A ladder of bounds on the lowest ¹A₁, ³A₁ and ³E levels of HeH₅⁵⁺ (regular octahedron, R = 1 bohr)

Two electrons move in the continuum around fixed nuclei: He and H(1) are the poles of a regular octahedron with every edge R, and H(2), H(3), H(4) and H(5) go round its equator, where R = 1. In atomic units Ĥ = h₁ + h₂ + 1/r₁₂, with h = −∇²/2 − 2/r_He − 1/r_H(1) − 1/r_H(2) − 1/r_H(3) − 1/r_H(4) − 1/r_H(5). Energies omit the nuclear repulsion, 8·1/1 + 4·2/1 + 2·1/1.4142 + 2/1.4142 ≈ 18.828. The point group is C4v, with He at (0, 0, 0.61), H(1) at (0, 0, −0.81) and H(2) at (0.71, 0, −0.10) and the others placed by symmetry. In each of the sectors ¹A₁ (totally symmetric), ³A₁ and ³E (transforming like x), the levels are E₀ ≤ E₁ ≤ …, with each multiplet counted once. Enclose E₀.

Bounds are rounded outwards (lower ones and ρ down, upper ones up). Percentage gaps come from the printed numbers.

The simplest bound unites the centres. With the hydrogen-like g_A = −∇²/2 − 7/r_A, h = (2/7)g_He + (1/7)g_H(1) + (1/7)g_H(2) + (1/7)g_H(3) + (1/7)g_H(4) + (1/7)g_H(5), so dropping the repulsion and filling each g's shells gives at least −49 for singlets (1s²) and −30.625 for triplets (1s 2s). The states of h below −1.22 are counted by the eigenvalues above 1 of its Birman–Schwinger kernel. Expanding that in 1710 Sturmians, with a bound on the rest, shows that eigenvalue number 30 is at most 0.933, so there are only 29: 9×a₁ + 7×e + 3×b₁ + 3×b₂. Gaussian orbitals |i⟩ approximate those, and 2×a₁ + b₁ + e + b₂ more allow for correlation. Bounds on their residuals prove h ≥ Σ eᵢ|i⟩⟨i| − 1.22(1 − P), where P projects on all 35. These are the main ones used below, with their radius about the centre of charge, their mean inverse distance from each kind of centre (which shows where they sit) and their e:

orbital | √⟨r²⟩ | ⟨1/r_He⟩ | ⟨1/r_H(1)⟩ | ⟨1/r_H(2)⟩ | e
1a₁ | 0.773 | 1.77 | 1.02 | 1.21 | −7.191
2a₁ | 1.04 | 1.49 | 1.33 | 0.97 | −4.977
1e | 1.12 | 0.95 | 0.86 | 1.09 | −4.499
3a₁ | 1.77 | 0.79 | 0.63 | 0.68 | −3.121
4a₁ | 1.5 | 0.89 | 1.06 | 0.78 | −2.922
2e | 1.7 | 0.72 | 0.69 | 0.67 | −2.582
5a₁ | 2.3 | 0.65 | 0.61 | 0.52 | −2.306
3e | 2.4 | 0.52 | 0.49 | 0.55 | −2.190

¹A₁ has 11·12/2 (a₁⊗a₁) + 8·9/2 (e⊗e) + 4·5/2 (b₁⊗b₁) + 4·5/2 (b₂⊗b₂) = 122 configurations. ³A₁ has 11·10/2 (a₁⊗a₁) + 8·7/2 (e⊗e) + 4·3/2 (b₁⊗b₁) + 4·3/2 (b₂⊗b₂) = 95 configurations. ³E has 11·8 (a₁⊗e) + 8·4 (e⊗b₁) + 8·4 (e⊗b₂) = 152 configurations. Without repulsion a configuration has its bare energy, the sum of its e. A state with an electron outside P is only known to lie above −7.191 − 1.22 = −8.411, a ceiling on every bound from these orbitals. Bazley's projection restores part of the repulsion: by Cauchy–Schwarz, 1/r₁₂ is at least the operator that is (Q r₁₂ Q)⁻¹ on a set Q of configurations and 0 elsewhere, so that replacement lowers every level.

Alone in Q, a configuration is lifted by 1/⟨r₁₂⟩, which is less than its true ⟨1/r₁₂⟩, while the others stay at their bare energies. The lowest few are:

sector | configuration | bare | ⟨r₁₂⟩ | bare + 1/⟨r₁₂⟩ | ⟨1/r₁₂⟩
¹A₁ | (1a₁)² | −7.191 − 7.191 = −14.382 | 0.9799 | −13.36 | 1.32
¹A₁ | 1a₁ 2a₁ | −7.191 − 4.977 = −12.168 | 1.020 | −11.19 | 1.31
¹A₁ | 1a₁ 3a₁ | −7.191 − 3.121 = −10.312 | 1.744 | −9.74 | 0.800
¹A₁ | 1a₁ 4a₁ | −7.191 − 2.922 = −10.113 | 1.593 | −9.49 | 0.832
³A₁ | 1a₁ 2a₁ | −7.191 − 4.977 = −12.168 | 1.380 | −11.44 | 0.827
³A₁ | 1a₁ 3a₁ | −7.191 − 3.121 = −10.312 | 1.798 | −9.76 | 0.644
³A₁ | 1a₁ 4a₁ | −7.191 − 2.922 = −10.113 | 1.622 | −9.50 | 0.725
³A₁ | 1a₁ 5a₁ | −7.191 − 2.306 = −9.497 | 2.269 | −9.06 | 0.526
³E | 1a₁ 1e | −7.191 − 4.499 = −11.690 | 1.401 | −10.98 | 0.819
³E | 1a₁ 2e | −7.191 − 2.582 = −9.773 | 1.779 | −9.21 | 0.659
³E | 2a₁ 1e | −4.977 − 4.499 = −9.476 | 1.456 | −8.79 | 0.791
³E | 1a₁ 3e | −7.191 − 2.190 = −9.381 | 2.388 | −8.96 | 0.501

With Q made of all configurations of the lowest orbitals (53 s in all), each sector's first two levels are bounded as follows:

orbitals | size of Q in ¹A₁ | E₀ ≥ | E₁ ≥ | size of Q in ³A₁ | E₀ ≥ | E₁ ≥ | size of Q in ³E | E₀ ≥ | E₁ ≥
1 | 1 | −13.362 | −12.168 | 0 | −12.168 | −10.312 | 0 | −11.690 | −9.773
2 | 3 | −13.335 | −11.175 | 1 | −11.444 | −10.312 | 0 | −11.690 | −9.773
4 | 4 | −13.309 | −11.173 | 1 | −11.444 | −10.312 | 2 | −10.976 | −9.773
5 | 7 | −13.282 | −11.170 | 3 | −11.429 | −10.113 | 3 | −10.963 | −9.773
7 | 12 | −13.279 | −11.146 | 6 | −11.421 | −9.755 | 5 | −10.959 | −9.773
11 | 20 | −13.273 | −11.109 | 11 | −11.409 | −9.750 | 14 | −10.951 | −9.381
16 | 44 | −13.260 | −11.103 | 31 | −11.403 | −9.729 | 30 | −10.937 | −9.204
29 | 85 | −13.255 | −11.092 | 63 | −11.400 | −9.726 | 105 | −10.931 | −9.184
31 | 106 | −13.227 | −11.077 | 82 | −11.389 | −9.710 | 119 | −10.925 | −9.184
35 | 122 | −13.221 | −11.063 | 95 | −11.385 | −9.709 | 152 | −10.919 | −9.168

For a normalized ψ of K symmetrized correlated Gaussians, λ = ⟨Ĥ⟩ is an upper bound and r = (Ĥ − λ)ψ is the residual. If λ < ρ ≤ E₁, then (Ĥ − E₀)(Ĥ − ρ) ≥ 0, which gives Temple's E₀ ≥ λ − ‖r‖²/(ρ − λ). Even with half its kinetic energy, h is certified to stay above −9.3. So with T the electrons' kinetic energy and any s > 0, Ĥ + c ≥ (T + s)/2 for c = 18.6 + s/2. Dividing the product by Ĥ + c discounts the residual's short wavelengths, and gives the weighted bound E₀ ≥ λ − μ(ρ + c)/(ρ − λ) for a certified μ ≥ 2⟨r|(T + s)⁻¹|r⟩. Both norms are rounded up far enough to cover the rounding of λ.

¹A₁ has ρ = −11.063, s = 2 and c = 19.6:

K | λ | ‖r‖² | μ | Temple's bound | weighted bound | seconds
2 | −13.035 | 7.56 | 0.250 | −16.87 | −14.118 | 0.3
4 | −13.106 | 5.16 | 0.0970 | −15.64 | −13.512 | 0.5
8 | −13.1362 | 3.12 | 0.0240 | −14.65 | −13.2351 | 1.2
16 | −13.1442 | 1.84 | 0.00544 | −14.029 | −13.1666 | 3.2
32 | −13.14587 | 0.878 | 0.00112 | −13.568 | −13.15047 | 9.7
64 | −13.146246 | 0.362 | 0.000142 | −13.321 | −13.146828 | 30
128 | −13.1462910 | 0.122 | 1.90×10⁻⁵ | −13.2049 | −13.1463689 | 98

In the last row ρ − λ = 2.0832910, so the weighted bound subtracts 1.90×10⁻⁵·8.537/2.0832910 ≤ 0.0000779.

³A₁ has ρ = −9.709, s = 5 and c = 21.1:

K | λ | ‖r‖² | μ | Temple's bound | weighted bound | seconds
2 | −11.205 | 7.98 | 0.240 | −16.54 | −13.033 | 0.2
4 | −11.258 | 5.82 | 0.145 | −15.02 | −12.325 | 0.3
8 | −11.333 | 4.17 | 0.0495 | −13.91 | −11.681 | 1.0
16 | −11.3545 | 2.57 | 0.0127 | −12.92 | −11.4425 | 2.5
32 | −11.3593 | 1.34 | 0.00231 | −12.172 | −11.3753 | 8.2
64 | −11.36019 | 0.550 | 0.000241 | −11.694 | −11.36186 | 25
128 | −11.360274 | 0.237 | 3.38×10⁻⁵ | −11.504 | −11.360508 | 99

In the last row ρ − λ = 1.651274, so the weighted bound subtracts 3.38×10⁻⁵·11.391/1.651274 ≤ 0.000234.

³E has ρ = −9.168, s = 5 and c = 21.1:

K | λ | ‖r‖² | μ | Temple's bound | weighted bound | seconds
2 | −10.761 | 5.06 | 0.197 | −13.94 | −12.237 | 0.1
4 | −10.844 | 4.21 | 0.0915 | −13.36 | −11.496 | 0.3
8 | −10.875 | 2.77 | 0.0322 | −12.50 | −11.101 | 0.6
16 | −10.8877 | 1.74 | 0.00961 | −11.90 | −10.9544 | 1.5
32 | −10.8913 | 0.763 | 0.00177 | −11.335 | −10.9036 | 4.8
64 | −10.89197 | 0.307 | 0.000326 | −11.071 | −10.89423 | 14
128 | −10.892089 | 0.165 | 5.16×10⁻⁵ | −10.9878 | −10.892447 | 56

In the last row ρ − λ = 1.724089, so the weighted bound subtracts 5.16×10⁻⁵·11.932/1.724089 ≤ 0.000358.

Here are the lower bounds together. In brackets is each one's gap to the best upper bound, relative to the ionization energy (the ion's ground energy, from a separate trial function, less this level's upper bound: −7.190 + 13.146 = 5.956 for ¹A₁, −7.190 + 11.360 = 4.170 for ³A₁, −7.190 + 10.892 = 3.702 for ³E).

method | ¹A₁ | ³A₁ | ³E
united centres | −49 (602%) | −30.625 (462%) | −30.625 (533%)
bare | −14.382 (21%) | −12.168 (19%) | −11.690 (22%)
Bazley, one configuration | −13.362 (3.6%) | −11.444 (2.0%) | −10.977 (2.3%)
Bazley, 35 orbitals | −13.221 (1.3%) | −11.385 (0.59%) | −10.919 (0.73%)
Temple | −13.2049 (0.98%) | −11.504 (3.4%) | −10.9878 (2.6%)
weighted | −13.1463689 (0.0013%) | −11.360508 (0.0056%) | −10.892447 (0.0097%)
E₀ ∈ | [−13.1463689, −13.1462910] | [−11.360508, −11.360274] | [−10.892447, −10.892089]

³A₁ − ¹A₁ is in [1.7857830, 1.7860949], and the first row whose bound on ³A₁ proves that order is "bare". ³E − ¹A₁ is in [2.2538440, 2.2542799], and the first row whose bound on ³E proves that order is "bare". Adding at least 18.828 for the centres puts ¹A₁ above 5.681, at least 8.528 above separated ground-state He + H⁺ + H⁺ + H⁺ + H⁺ + H⁺ (at most −(2 − 5/16)² ≤ −2.847, by a screened 1s² trial function). Adding at least 18.828 for the centres puts ³A₁ above 7.467, at least 9.967 above separated ground-state He⁺ + H + H⁺ + H⁺ + H⁺ + H⁺ (−2 − 1/2 = −2.5). The lowest triplet is ³A₁, as the same methods give ³E ≥ −10.892447, ³B₁ ≥ −9.277, ³B₂ ≥ −9.113 and at least −8.411 in every other sector. The last trial functions have these means, which are not bounds (Σ runs over the electrons, and equivalent centres are averaged):

state | kinetic energy | r₁₂ | 1/r₁₂ | Σ1/r_He | Σ1/r_H(1) | Σ1/r_H(2)
¹A₁ | 3.981 | 1.09 | 1.154 | 3.321 | 2.085 | 2.389
³A₁ | 5.103 | 1.45 | 0.785 | 3.184 | 2.345 | 2.134
³E | 4.511 | 1.48 | 0.773 | 2.640 | 1.863 | 2.258